Is the CCSD density matrix that of any state? Cyclobutenedione (C₄H₂O₂) with C2–C3 at 1.8 Å, (12e, 10o)

The model geometry is planar C2v, with these bond lengths in Å: C1–O1, C4–O2 1.19; C1–C2, C3–C4 1.49; C1–C4 1.55; C2–C3 1.35; C2–H1, C3–H2 1.07. Angles: O1–C1–C2 136°, H1–C2–C1 132°. From there C2–C3 is set to 1.8 Å, with the other exactly given coordinates fixed. H is the Coulomb Hamiltonian of 12 electrons in the 10 natural orbitals of a ¹A₁ CASSCF/6-31G solution, with 15 inner orbitals (8 a₁, 7 b₂) kept full. This finite model is defined by its integrals in double precision, and its lower bounds say nothing about the continuum.

Orbitals (C2v labels; main atomic weights):
1 (b₂): nonbonding; O 2s 38%, O 2p 34%
2 (a₁): mixed; O 2s 35%, O 2p 29%, C1/C4 2s 18%
3 (b₁): π(C–O, C–C); C1/C4 2p 50%, O 2p 42%
4 (a₁): σ(C2–C3); C2/C3 2p 79%, C2/C3 2s 18%
5 (a₂): π(C–O); O 2p 65%, C1/C4 2p 33%
6 (b₁): π(C2–C3); C2/C3 2p 80%, O 2p 18%
7 (a₂): π*(C2–C3); C2/C3 2p 84%, O 2p 11%
8 (b₁): π*(C–O, C–C); C1/C4 2p 49%, O 2p 39%
9 (b₂): σ*(C2–C3); C2/C3 2p 69%, C2/C3 2s 27%
10 (a₂): π*(C–O, C–C); C1/C4 2p 60%, O 2p 23%

The determinant Φ with occupations |2222220000⟩ lies at −302.0125 hartree. E is H's lowest singlet eigenvalue, in millihartree (mEh) from there, and −E will be called the correlation energy. Which positivity conditions do the CCSD moments break, and does that take the CCSD energy below E?

Energy bounds are rounded outwards (lower ones down, upper ones up), and the Hartree–Fock, MP2, CCSD and CCSD(T) energies towards E. The bounds' gaps, and the percentages that follow, come from the printed numbers.

⟨H⟩ is linear in the one- and two-electron density matrices (the moments), so its minimum under conditions that every state obeys is a lower bound, here certified in interval arithmetic. The minimizing moments are called the optimum. With annihilators a, occupations n = a†a and their total N, ⟨B†B⟩ ≥ 0 for any linear combination B of monomials aa (D), a†a† (Q) or a†a (G). For aaa (T1) or a†aa (T2), the three-electron terms cancel in ⟨B†B + BB†⟩ ≥ 0. The moments are spin-invariant, and obey the sum rules ⟨X(N − 12)⟩ = ⟨XS_z⟩ = 0 for X = 1 or a†a.

Full CI (3,540 ¹A₁ functions) gives a state Ψ with the leading weights |2222220000⟩ 0.776, |2222202000⟩ 0.084, |2221211010⟩ 0.020, |2212120101⟩ 0.018, |2220220020⟩ 0.015, |2222111100⟩ 0.014. Ψ proves E ≤ −185.885 and is numerically exact, so a lower bound's gap to that is its own slack. MP2, CCSD (iterated from the CISD amplitudes) and CCSD(T) are floating-point values for the same H, on the restricted Hartree–Fock solution that Φ relaxes to. Its HOMO–LUMO gap is 0.36 hartree. In mEh from Φ, it lies at −2.221, MP2 at −128.946, CCSD at −182.434 and CCSD(T) at −184.483.

The CCSD moments are symmetrized matrix elements between its left (Λ) and right states. They obey the sum rules and give its energy, but since the two states differ, squares need not be positive. Like the optima, they are uncertified. In this selection, n with no arrow counts both spins, and S is an orbital's spin.
rounded mean of | Ψ | CCSD | DQG+T1+T2 | DQG
n₁ | 1.998 | 1.998 | 1.998 | 1.997
n₂ | 1.997 | 1.997 | 1.997 | 1.997
n₃ | 1.935 | 1.937 | 1.935 | 1.931
n₄ | 1.930 | 1.935 | 1.927 | 1.918
n₅ | 1.909 | 1.908 | 1.907 | 1.897
n₆ | 1.747 | 1.759 | 1.747 | 1.717
n₇ | 0.255 | 0.243 | 0.254 | 0.289
n₈ | 0.099 | 0.099 | 0.101 | 0.111
n₉ | 0.070 | 0.066 | 0.073 | 0.080
n₁₀ | 0.060 | 0.059 | 0.061 | 0.064
a†₇↑a†₇↓a₆↓a₆↑ | −0.279 | −0.274 | −0.278 | −0.280
a†₉↑a†₉↓a₄↓a₄↑ | −0.141 | −0.138 | −0.144 | −0.153
a†₈↑a†₈↓a₅↓a₅↑ | −0.109 | −0.110 | −0.109 | −0.101
S₃·S₅ | −0.020 | −0.020 | −0.020 | −0.019
S₈·S₁₀ | −0.019 | −0.020 | −0.019 | −0.019

An eigenvalue is the least value of a condition's mean square over B with coefficients of norm 1. For the CCSD moments:
condition | eigenvalue | its operator B
D | −0.00095 | 0.56 a₉↓a₉↑ − 0.55 a₇↓a₇↑ + 0.40 a₁₀↓a₇↑ − 0.40 a₁₀↑a₇↓ − 0.19 a₆↓a₆↑ + …
Q | −0.00099 | 0.61 a†₄↑a†₄↓ − 0.57 a†₆↑a†₆↓ − 0.30 a†₃↑a†₆↓ + 0.30 a†₃↓a†₆↑ + 0.25 a†₅↑a†₅↓ + …
G | −0.0011 | 0.37 a†₅↑a₈↑ − 0.37 a†₅↓a₈↓ − 0.37 a†₄↑a₉↑ + 0.37 a†₄↓a₉↓ + 0.33 a†₆↑a₇↑ + …
T1 | −0.00059 | 0.45 a₈↓a₈↑a₂↑ + 0.45 a₁₀↓a₈↑a₁↑ − 0.44 a₁₀↑a₈↓a₁↑ + 0.38 a₁₀↓a₁₀↑a₂↑ − 0.28 a₇↓a₇↑a₂↑ + …
T2 | −0.0050 | 0.41 n₇↓a₆↑ + 0.37 n₇↑a₆↑ − 0.35 a†₆↓a₇↓a₇↑ − 0.27 n₆↓a₆↑ + 0.18 a†₉↑a₇↑a₄↑ + …

CCSD violates D, for example on orbitals 4 [σ(C2–C3)], 7 [π*(C2–C3)] and 9 [σ*(C2–C3)]. Take B₁ = a₄↓a₄↑, B₂ = a₇↓a₇↑ and B₃ = a₉↓a₉↑.
rounded mean of | Ψ | CCSD
B₁†B₁ = n₄↑n₄↓ | 0.9519 | 0.9543
B₂†B₂ = n₇↑n₇↓ | 0.0991 | 0.0909
B₃†B₃ = n₉↑n₉↓ | 0.0220 | 0.0199
B₁†B₂ = a†₄↑a†₄↓a₇↓a₇↑ | −0.0142 | −0.0134
B₁†B₃ = a†₄↑a†₄↓a₉↓a₉↑ | −0.1408 | −0.1384
B₂†B₃ = a†₇↑a†₇↓a₉↓a₉↑ | 0.0082 | 0.0082
For B = 2B₁ − B₂ + 13B₃, the last column gives ⟨B†B⟩ = 4×0.9543 + 0.0909 + 169×0.0199 + 4×0.0134 − 52×0.1384 − 26×0.0082 = −0.0852, against 0.1467 in Ψ.

CCSD violates Q, for example on orbitals 4 [σ(C2–C3)] and 9 [σ*(C2–C3)]. Take B₁ = a†₉↑a†₉↓ and B₂ = a†₄↑a†₄↓.
rounded mean of | Ψ | CCSD
B₁†B₁ = (1−n₉↑)(1−n₉↓) = 1 − n₉↑ − n₉↓ + n₉↑n₉↓ | 0.9518 | 0.9542
B₂†B₂ = (1−n₄↑)(1−n₄↓) = 1 − n₄↑ − n₄↓ + n₄↑n₄↓ | 0.0218 | 0.0197
B₁†B₂ = a₉↓a₉↑a†₄↑a†₄↓ = a†₄↑a†₄↓a₉↓a₉↑ | −0.1408 | −0.1384
In the last column the cross term's size exceeds the Cauchy–Schwarz limit √(0.9542×0.0197) = 0.1371. For B = B₁ + 7B₂, ⟨B†B⟩ = 0.9542 + 49×0.0197 − 14×0.1384 = −0.0181, against 0.0488 in Ψ.

CCSD violates G, for example on orbitals 4 [σ(C2–C3)], 6 [π(C2–C3)], 7 [π*(C2–C3)] and 9 [σ*(C2–C3)]. Take B₁ = a†₉↑a₄↓, B₂ = a†₆↑a₇↓ and B₃ = a†₄↑a₉↓.
rounded mean of | Ψ | CCSD
B₁†B₁ = n₄↓(1−n₉↑) = n₄↓ − n₄↓n₉↑ | 0.95498 | 0.95792
B₂†B₂ = (1−n₆↑)n₇↓ = n₇↓ − n₆↑n₇↓ | 0.10721 | 0.10137
B₃†B₃ = (1−n₄↑)n₉↓ = n₉↓ − n₄↑n₉↓ | 0.02508 | 0.02349
B₁†B₂ = a†₄↓a₉↑a†₆↑a₇↓ = −a†₄↓a†₆↑a₉↑a₇↓ | 0.05560 | 0.05787
B₁†B₃ = a†₄↓a₉↑a†₄↑a₉↓ = −a†₄↑a†₄↓a₉↓a₉↑ | 0.14079 | 0.13843
B₂†B₃ = a†₇↓a₆↑a†₄↑a₉↓ = −a†₄↑a†₇↓a₉↓a₆↑ | 0.02526 | 0.02811
For B = 2B₁ + 3B₂ − 14B₃, the last column gives ⟨B†B⟩ = 4×0.95792 + 9×0.10137 + 196×0.02349 + 12×0.05787 − 56×0.13843 − 84×0.02811 = −0.07083, against 0.36161 in Ψ.

CCSD violates T1, for example on orbitals 1 [nonbonding], 2 [mixed], 3 [π(C–O, C–C)], 5 [π(C–O)], 6 [π(C2–C3)], 7 [π*(C2–C3)] and 8, 10 [π*(C–O, C–C)]. Take B₁ = a₆↑a₃↑a₂↑, B₂ = a₆↑a₅↑a₁↑, B₃ = a₁₀↑a₇↑a₂↑ and B₄ = a₈↑a₇↑a₁↑, with {B₁†, B₄} = {B₂†, B₃} = 0 (braces are anticommutators).
rounded mean of | Ψ | CCSD
{B₁†, B₁} = n₂↑n₃↑n₆↑ + (1−n₂↑)(1−n₃↑)(1−n₆↑) = 1 − n₂↑ − n₃↑ − n₆↑ + n₂↑n₃↑ + n₂↑n₆↑ + n₃↑n₆↑ | 0.84366 | 0.84696
{B₂†, B₂} = n₁↑n₅↑n₆↑ + (1−n₁↑)(1−n₅↑)(1−n₆↑) | 0.83231 | 0.83324
{B₃†, B₃} = n₂↑n₇↑n₁₀↑ + (1−n₂↑)(1−n₇↑)(1−n₁₀↑) | 0.00449 | 0.00129
{B₄†, B₄} = n₁↑n₇↑n₈↑ + (1−n₁↑)(1−n₇↑)(1−n₈↑) | 0.00649 | 0.00121
{B₁†, B₂} = [n₆↑ + (1−n₆↑)]a†₂↑a†₃↑a₅↑a₁↑ = a†₂↑a†₃↑a₅↑a₁↑ | −0.00002 | 0.00000
{B₁†, B₃} = [n₂↑ + (1−n₂↑)]a†₃↑a†₆↑a₁₀↑a₇↑ = a†₃↑a†₆↑a₁₀↑a₇↑ | 0.01901 | 0.02115
{B₂†, B₄} = [n₁↑ + (1−n₁↑)]a†₅↑a†₆↑a₈↑a₇↑ = a†₅↑a†₆↑a₈↑a₇↑ | 0.02316 | 0.02620
{B₃†, B₄} = [n₇↑ + (1−n₇↑)]a†₂↑a†₁₀↑a₈↑a₁↑ = a†₂↑a†₁₀↑a₈↑a₁↑ | −0.00060 | −0.00061
For B = B₁ + 2B₂ − 39B₃ − 53B₄, the last column gives ⟨B†B + BB†⟩ = 0.84696 + 4×0.83324 + 1521×0.00129 + 2809×0.00121 + 4×0.00000 − 78×0.02115 − 212×0.02620 − 4134×0.00061 = −0.18494, against 20.35942 in Ψ.

The lower bounds L are:
conditions | L | gap over −E | seconds
DQ | −1432.943 | 671% | 0.4
DQG | −202.383 | 8.9% | 0.5
DQG+T1 | −192.727 | 3.7% | 1.2
DQG+T1+T2 | −186.948 | 0.57% | 11
Each comes with an identity ⟨H⟩ − L = a sum of squares, which holds for any moments that obey the sum rules. Split by condition, the certificates found give, in mEh:
certificate | moments | D | Q | G | T1 | T2 | rounding | ⟨H⟩ − L
DQ | Ψ | 86.695 | 1160.363 | – | – | – | 0.000 | 1247.058
DQ | CCSD | 85.911 | 1164.598 | – | – | – | 0.000 | 1250.509
DQG | Ψ | 2.479 | 1.625 | 12.394 | – | – | 0.000 | 16.498
DQG | CCSD | 2.444 | 1.785 | 15.721 | – | – | −0.001 | 19.949
DQG+T1 | Ψ | 0.303 | 0.489 | 3.188 | 2.862 | – | 0.000 | 6.842
DQG+T1 | CCSD | −0.015 | 0.478 | 6.945 | 2.885 | – | 0.000 | 10.293
DQG+T1+T2 | Ψ | 0.014 | 0.011 | 0.436 | 0.001 | 0.601 | 0.000 | 1.063
DQG+T1+T2 | CCSD | 0.024 | 0.244 | 2.004 | 0.001 | 2.243 | −0.002 | 4.514

CCSD is at least 3.451 mEh above E (about 1.9% of −E), although no state has its moments. CCSD(T) is at least 1.402 mEh above E (about 0.75% of −E). MP2 is at least 56.939 mEh above E (about 31% of −E).